Ground state of 6 logarithmic charges on the interval (−2, 3) beside 3 fixed charges

6 classical unit charges move on the interval (−2, 3), with the pair energy −ln|x − x′|. Each also has the energy U(x) = −ln|x + 2| − 3 ln|x| − (3/2) ln|x − 3|, from a charge 1 fixed at −2, a charge 3 fixed at 0 and a charge 3/2 fixed at 3. Find the lowest energy E₀, and how many charges lie on each side of 0.

Bounds, including the cost of any other n, are rounded outwards (lower ones down, upper ones up). Gaps come from the printed bounds.

With the order fixed, and the number n of charges left of 0, every term is convex, so the energy lies above its tangent plane and a stationary point is that sector's minimum. Following Stieltjes, let y = Π(x − x_i). The force on x_i from the other mobile charges is y″/(2y′), and must equal U′ = −1/(x + 2) − 3/x − (3/2)/(x − 3). So (x³ − x² − 6x)y″ + (11x² − 6x − 36)y′ vanishes at all 6 zeros of y, and is a multiple of y. The leading power fixes the factor as 96x + λ, with λ still free.

Moving 96xy to the left leaves a tridiagonal eigenvalue problem for λ:
1 ↦ −96x
x ↦ −85x² − 6x − 36
x² ↦ −72x³ − 14x² − 84x
x³ ↦ −57x⁴ − 24x³ − 144x²
x⁴ ↦ −40x⁵ − 36x⁴ − 216x³
x⁵ ↦ −21x⁶ − 50x⁵ − 300x⁴
x⁶ ↦ −66x⁶ − 396x⁵
The leading minors of λ minus this matrix, by the three-term recursion, are
λ
λ² + 6λ − 3456
λ³ + 20λ² − 10512λ − 48384
λ⁴ + 44λ³ − 20400λ² − 362880λ + 34670592
λ⁵ + 80λ⁴ − 31128λ³ − 1343520λ² + 151030656λ + 1843845120
λ⁶ + 130λ⁵ − 39128λ⁴ − 3427920λ³ + 328654656λ² + 13749937920λ − 323854848000
λ⁷ + 196λ⁶ − 38864λ⁵ − 6675648λ⁴ + 361272384λ³ + 46613857536λ² − 672329880576λ − 36707835985920

The last has 7 real roots. Each gives a y with a different n, as isolating its zeros in interval arithmetic shows, so every sector is covered. Σx and E use the unrounded zeros.
λ | Σx | zeros | n | E, at least
−223.461 | −7.498 | −1.92, −1.738, −1.471, −1.144, −0.789, −0.437 | 6 | −3.1502
−151.282 | −4.061 | −1.904, −1.688, −1.372, −0.988, −0.572, 2.463 | 5 | −14.4711
−85.407 | −0.924 | −1.884, −1.622, −1.238, −0.765, 1.968, 2.617 | 4 | −21.6204
−24.296 | 1.986 | −1.856, −1.526, −1.03, 1.507, 2.197, 2.694 | 3 | −25.027512
34.718 | 4.796 | −1.81, −1.36, 1.117, 1.777, 2.33, 2.743 | 2 | −24.8916
94.894 | 7.662 | −1.716, 0.819, 1.403, 1.953, 2.424, 2.779 | 1 | −21.1585
158.834 | 10.706 | 0.608, 1.1, 1.607, 2.086, 2.498, 2.807 | 0 | −13.4750
Each sector attains its E, so −25.027512 ≤ E₀ ≤ −25.027511, with n = 3. Any other n costs at least 0.13 more. For n = 3, y ≈ x⁶ − 1.986x⁵ − 8.624x⁴ + 12.22x³ + 25.92x² − 17.57x − 26.03.

Cluster bounds, for comparison. Averaging over all subsets of m charges, E is 30/(m(m − 1)) times the mean energy of a subset in the weaker field tU, with t = (m − 1)/5. The same equation gives a subset's minimum. The last column is the gap per pair, relative to the unit coupling.
m | t | best positions | minimum | factor | lower bound | gap
2 | 1/5 | −1.697, 2.437 | −2.62195 | 15 | −39.330 | 95%
3 | 2/5 | −1.709, 1.466, 2.632 | −6.24365 | 5 | −31.219 | 41%
4 | 3/5 | −1.817, −1.189, 1.731, 2.628 | −11.30191 | 5/2 | −28.255 | 22%
5 | 4/5 | −1.813, −1.294, 1.341, 2.131, 2.701 | −17.76078 | 3/2 | −26.642 | 11%